Squares of spin sums for a Heisenberg magnet on a graph of six sites and twelve bonds

Site i has spin sᵢ and spin vector Sᵢ (ħ = 1). Enclose the lowest eigenvalue E₀ of
  (a) H = S₁·S₂ + S₁·S₃ + S₂·S₃ + S₂·S₄ + S₂·S₅ + S₂·S₆ + S₃·S₄ + S₃·S₅ + S₃·S₆ + S₄·S₅ + S₄·S₆ + S₅·S₆, with all spins 5/2
  (b) H = S₁·S₂ + S₁·S₃ + S₂·S₃ + S₂·S₄ + S₂·S₅ + S₂·S₆ + S₃·S₄ + S₃·S₅ + S₃·S₆ + S₄·S₅ + S₄·S₆ + S₅·S₆, with all spins 3/2
  (c) H = 3S₁·S₂ + 3S₁·S₃ + 3S₂·S₃ + 2S₂·S₄ + 3S₂·S₅ + 2S₂·S₆ + 2S₃·S₄ + 2S₃·S₅ + 3S₃·S₆ + 2S₄·S₅ + 2S₄·S₆ + 2S₅·S₆, with all spins 7/2

Bounds are rounded outwards (lower ones down, upper ones up). Percentages come from the rounded numbers as printed, and those for product states are rounded up.

(a) Each Sᵢ² is a number, so any diagonal may be added to the matrix of couplings. The diagonal (2, 2, 2, 1, 1, 1) makes it positive semidefinite:
  2H + 2S₁² + 2S₂² + 2S₃² + S₄² + S₅² + S₆² = (1/2)(2S₁ + S₂ + S₃)² + (S₂ + S₃ + S₄ + S₅ + S₆)² + (1/2)(S₂ − S₃)².
So E₀ ≥ −[2·(35/4) + 2·(35/4) + 2·(35/4) + 35/4 + 35/4 + 35/4]/2 = −315/8 = −39.375. Not every square can vanish:
  (2S₁ + S₂ + S₃)² ≥ 5. With A = S₁ and B = S₂ + S₃ it equals 2(A + B)² + 2A² − B², which is least when A + B, A and B have the spins 3/2, 5/2 and 4.
  (S₂ + S₃ + S₄ + S₅ + S₆)² ≥ 3/4, as its spin is at least 1/2.
  (S₂ − S₃)² ≥ 5. With A = S₂ and B = S₃ it equals −(A + B)² + 2A² + 2B², which is least when the spins are 5, 5/2 and 5/2.
This adds [(1/2)·5 + 3/4 + (1/2)·5]/2, and E₀ ≥ −73/2 = −36.5.

For an upper bound, take coherent spins in a plane, with sites 1 to 6 at 0°, 180°, 180°, 0°, 300°, 60°. Each bond gives its coupling times sᵢsⱼ times a cosine. Leaving out any zeros, ⟨H⟩ = (25/4)·(−1) + (25/4)·(−1) + 25/4 + (25/4)·(−1) + (25/4)·(−1/2) + (25/4)·(−1/2) + (25/4)·(−1) + (25/4)·(−1/2) + (25/4)·(−1/2) + (25/4)·(1/2) + (25/4)·(1/2) + (25/4)·(−1/2) = −225/8 = −28.125. For classical vectors of lengths sᵢ the same identity gives H ≥ −225/8, so this is a classical ground state.

To do better, take the state with
  S₁ + S₆ (spin 5) and S₂ + S₃ (spin 5) coupled to spin 0, with scalar product −30
  the singlet S₄·S₅ = −35/4
In a group of sites at its largest spin p, Sᵢ acts as sᵢ/p times the group's spin, and an inner bond gives sᵢsⱼ. A bond between separate factors of the state gives ⟨Sᵢᶻ⟩⟨Sⱼᶻ⟩. This gives ⟨H⟩ = −15/2 − 15/2 + 25/4 − 15/2 − 15/2 − 35/4 = −65/2 = −32.5.

Hence −36.5 ≤ E₀ ≤ −32.5, a gap of 12% of the trial energy's depth below the spectrum's mean (at 0).

(b) The diagonal (2, 2, 2, 1, 1, 1) makes the couplings positive semidefinite:
  2H + 2S₁² + 2S₂² + 2S₃² + S₄² + S₅² + S₆² = (1/2)(2S₁ + S₂ + S₃)² + (S₂ + S₃ + S₄ + S₅ + S₆)² + (1/2)(S₂ − S₃)².
So E₀ ≥ −[2·(15/4) + 2·(15/4) + 2·(15/4) + 15/4 + 15/4 + 15/4]/2 = −135/8 = −16.875. Also
  (2S₁ + S₂ + S₃)² ≥ 3. With A = S₁ and B = S₂ + S₃ it equals 2(A + B)² + 2A² − B², which is least when the spins are 1/2, 3/2 and 2.
  (S₂ + S₃ + S₄ + S₅ + S₆)² ≥ 3/4, as its spin is at least 1/2.
  (S₂ − S₃)² ≥ 3. With A = S₂ and B = S₃ it equals −(A + B)² + 2A² + 2B², which is least when the spins are 3, 3/2 and 3/2.
This adds [(1/2)·3 + 3/4 + (1/2)·3]/2, and E₀ ≥ −15.

For an upper bound, take coherent spins in a plane, with sites 1 to 6 at 0°, 180°, 180°, 0°, 300°, 60°. Then ⟨H⟩ = (9/4)·(−1) + (9/4)·(−1) + 9/4 + (9/4)·(−1) + (9/4)·(−1/2) + (9/4)·(−1/2) + (9/4)·(−1) + (9/4)·(−1/2) + (9/4)·(−1/2) + (9/4)·(1/2) + (9/4)·(1/2) + (9/4)·(−1/2) = −81/8 = −10.125. For classical vectors the same identity gives H ≥ −81/8, so this is a classical ground state.

To do better, take the state with
  S₁ + S₆ (spin 3) and S₂ + S₃ (spin 3) coupled to spin 0, with scalar product −12
  the singlet S₄·S₅ = −15/4
This gives ⟨H⟩ = −3 − 3 + 9/4 − 3 − 3 − 15/4 = −27/2 = −13.5.

Hence −15 ≤ E₀ ≤ −13.5, a gap of 11% of the trial energy's depth below the spectrum's mean (at 0). Numerically (uncertified) E₀ ≈ −14.0000, so the lower bound has 67% of the slack.

(c) The diagonal (6, 5, 5, 2, 3, 3) makes the couplings positive semidefinite:
  2H + 6S₁² + 5S₂² + 5S₃² + 2S₄² + 3S₅² + 3S₆² = (3/2)(2S₁ + S₂ + S₃)² + 2(S₂ + S₃ + S₄ + S₅ + S₆)² + (S₂ + S₅)² + (1/2)(S₂ − S₃)² + (S₃ + S₆)².
So E₀ ≥ −[6·(63/4) + 5·(63/4) + 5·(63/4) + 2·(63/4) + 3·(63/4) + 3·(63/4)]/2 = −189. Also
  (2S₁ + S₂ + S₃)² ≥ 7. With A = S₁ and B = S₂ + S₃ it equals 2(A + B)² + 2A² − B², which is least when the spins are 5/2, 7/2 and 6.
  (S₂ + S₃ + S₄ + S₅ + S₆)² ≥ 3/4, as its spin is at least 1/2.
  (S₂ − S₃)² ≥ 7. With A = S₂ and B = S₃ it equals −(A + B)² + 2A² + 2B², which is least when the spins are 7, 7/2 and 7/2.
This adds [(3/2)·7 + 2·(3/4) + (1/2)·7]/2, and E₀ ≥ −725/4 = −181.25.

For an upper bound, take coherent spins in a plane, with sites 1 to 6 at 0°, 180°, 180°, 90°, 330°, 330°. Then ⟨H⟩ = (147/4)·(−1) + (147/4)·(−1) + 147/4 + (147/4)·(−√3/2) + (49/2)·(−√3/2) + (49/2)·(−√3/2) + (147/4)·(−√3/2) + (49/2)·(−1/2) + (49/2)·(−1/2) + 49/2 = −147/4 − 245√3/4 ≤ −142.8381. For classical vectors the same identity gives H ≥ −147, so no product state is more than 3.0% deeper.

To do better, take the state with
  S₂ + S₃ + S₄ (spin 21/2) and S₁ + S₅ + S₆ (spin 21/2) coupled to spin 0, with scalar product −483/4
This gives ⟨H⟩ = 3·(−161/12) + 3·(−161/12) + 3·(49/4) + 2·(49/4) + 3·(−161/12) + 2·(−161/12) + 2·(49/4) + 2·(−161/12) + 3·(−161/12) + 2·(−161/12) + 2·(−161/12) + 2·(49/4) = −1897/12 ≤ −158.0833.

Hence −181.25 ≤ E₀ ≤ −158.0833, a gap of 15% of the trial energy's depth below the spectrum's mean (at 0).